Young-diagram inequalities for an SU(4) strip with two sites and two triangles per cell

For each n ∈ ℤ, the sites aₙ and bₙ have four states (colours), P swaps two sites, and

H = Σₙ [P(aₙ, bₙ) + P(bₙ, aₙ₊₂) − P(aₙ, aₙ₊₁) + P(aₙ, aₙ₊₂)].

Bound the ground-state energy per cell, e, in exact rationals.

Bounds are rounded outwards (lower ones down, upper ones up). The gap and percentages come from the printed bounds.

Averaged over n, let x = ⟨P(aₙ, bₙ) + P(bₙ, aₙ₊₂)⟩/2, y = ⟨P(aₙ, aₙ₊₁)⟩ and z = ⟨P(aₙ, aₙ₊₂)⟩, so that e = 2x − y + z. A block here is two groups of sites, with one coupling inside each and one between them. The sum P(A) of all swaps in a group equals Σ(column − row) over the boxes of its Young diagram, which has at most four rows and is written by row lengths. The swaps across are P(A; B) = P(A ∪ B) − P(A) − P(B), and α⊗β → γ gives the diagrams of A, B and A ∪ B. A block's lowest level, averaged over its images under the lattice's symmetries, is a linear inequality on the means, and a linear program combines these.

Single bonds give x ≥ −1, y ≤ 1 and z ≥ −1, so e ≥ −2 − 1 − 1 = −4.

Blocks of three sites:
- −2P(a₁, a₃; a₂) + P(a₁, a₃) is least for [11]⊗[1] → [21], at −2(0 + 1) + (−1) = −3, tied with [2]⊗[1] → [3], so −4y + z ≥ −3 (the last optimum had −5).
Then e = 2x + (1/4)(−4y + z) + (3/4)z ≥ −2 − 3/4 − 3/4 = −7/2 = −3.5. An optimal point is x = −1, y = 1/2, z = −1. Such blocks of four gain nothing in x, y and z alone.

Blocks of up to five sites:
- P(a₁, b₁, b₃, a₅; a₃) is least for [211]⊗[1] → [2111], at −5 + 2 = −3, so x + z ≥ −3/2 (was −2).
- 2P(a₁, a₃; b₁) − P(a₁, a₃) is least for [11]⊗[1] → [111], at 2(−3 + 1) − (−1) = −3, tied with [2]⊗[1] → [21], so 4x − z ≥ −3.
Then e = (x + z) + (1/4)(4x − z) + (1/4)(−4y + z) ≥ −3/2 − 3/4 − 3/4 = −3. An optimal point is x = −9/10, y = 3/5, z = −3/5. Such blocks of six gain nothing in x, y and z alone.

All two-group blocks of up to six among nine consecutive sites (ordered a₁, b₁, a₂, …), with 13 unknowns, stay at −3.

From above, take products of antisymmetrized blocks. A swap is −1 inside one, and between blocks its mean is the chance of equal colours. Periods of 1, 2, 3 and 4 cells were searched.
- Single sites, repeated every four cells: give colour 1 to a₁, a₂, colour 2 to b₁, b₂, b₃, b₄ and colour 3 to a₃, a₄. Then x = 0, y = (2×1 + 2×0)/4 = 1/2 and z = 0, so e ≤ −1/2 = −0.5.
- Pairs, repeated every four cells: antisymmetrize a₁b₁ in colours {1, 2}, a₂b₂ in colours {1, 2}, a₃b₃ in colours {3, 4} and a₄b₄ in colours {3, 4}. Then x = (−4×1 + 4×0)/8 = −1/2, y = (2×1/2 + 2×0)/4 = 1/4 and z = 0, so e ≤ −5/4 = −1.25.
- Up to four sites, repeated every four cells: antisymmetrize a₁b₁a₃b₃ in a singlet and a₂b₂a₄b₄ in a singlet. Then x = (−6×1 + 2×1/4)/8 = −11/16, y = 1/4 and z = (−2×1 + 2×1/4)/4 = −3/8, so e ≤ −2.

Numerically, weighted clusters of 8 sites certify e ≥ −3.298 (2 s), and a matrix-product state of bond dimension 32 certifies e ≤ −2.205 (20 s). The gap between the rational bounds −3 and −2 is 1.00, about 37% of the best upper bound's depth below the infinite-temperature energy of 0.5.

The matrix-product state has x = −0.740, y = 0.366 and z = −0.360 (uncertified).

With coupling J on the x and z bonds, e = 2Jx − y + Jz. The inequalities above give:

J | optimal x, y, z | e ≥
0 to 1/6 | −1/2, 1, 1 | −1
1/6 to 4 | −9/10, 3/5, −3/5 | −3/5 − (12/5)J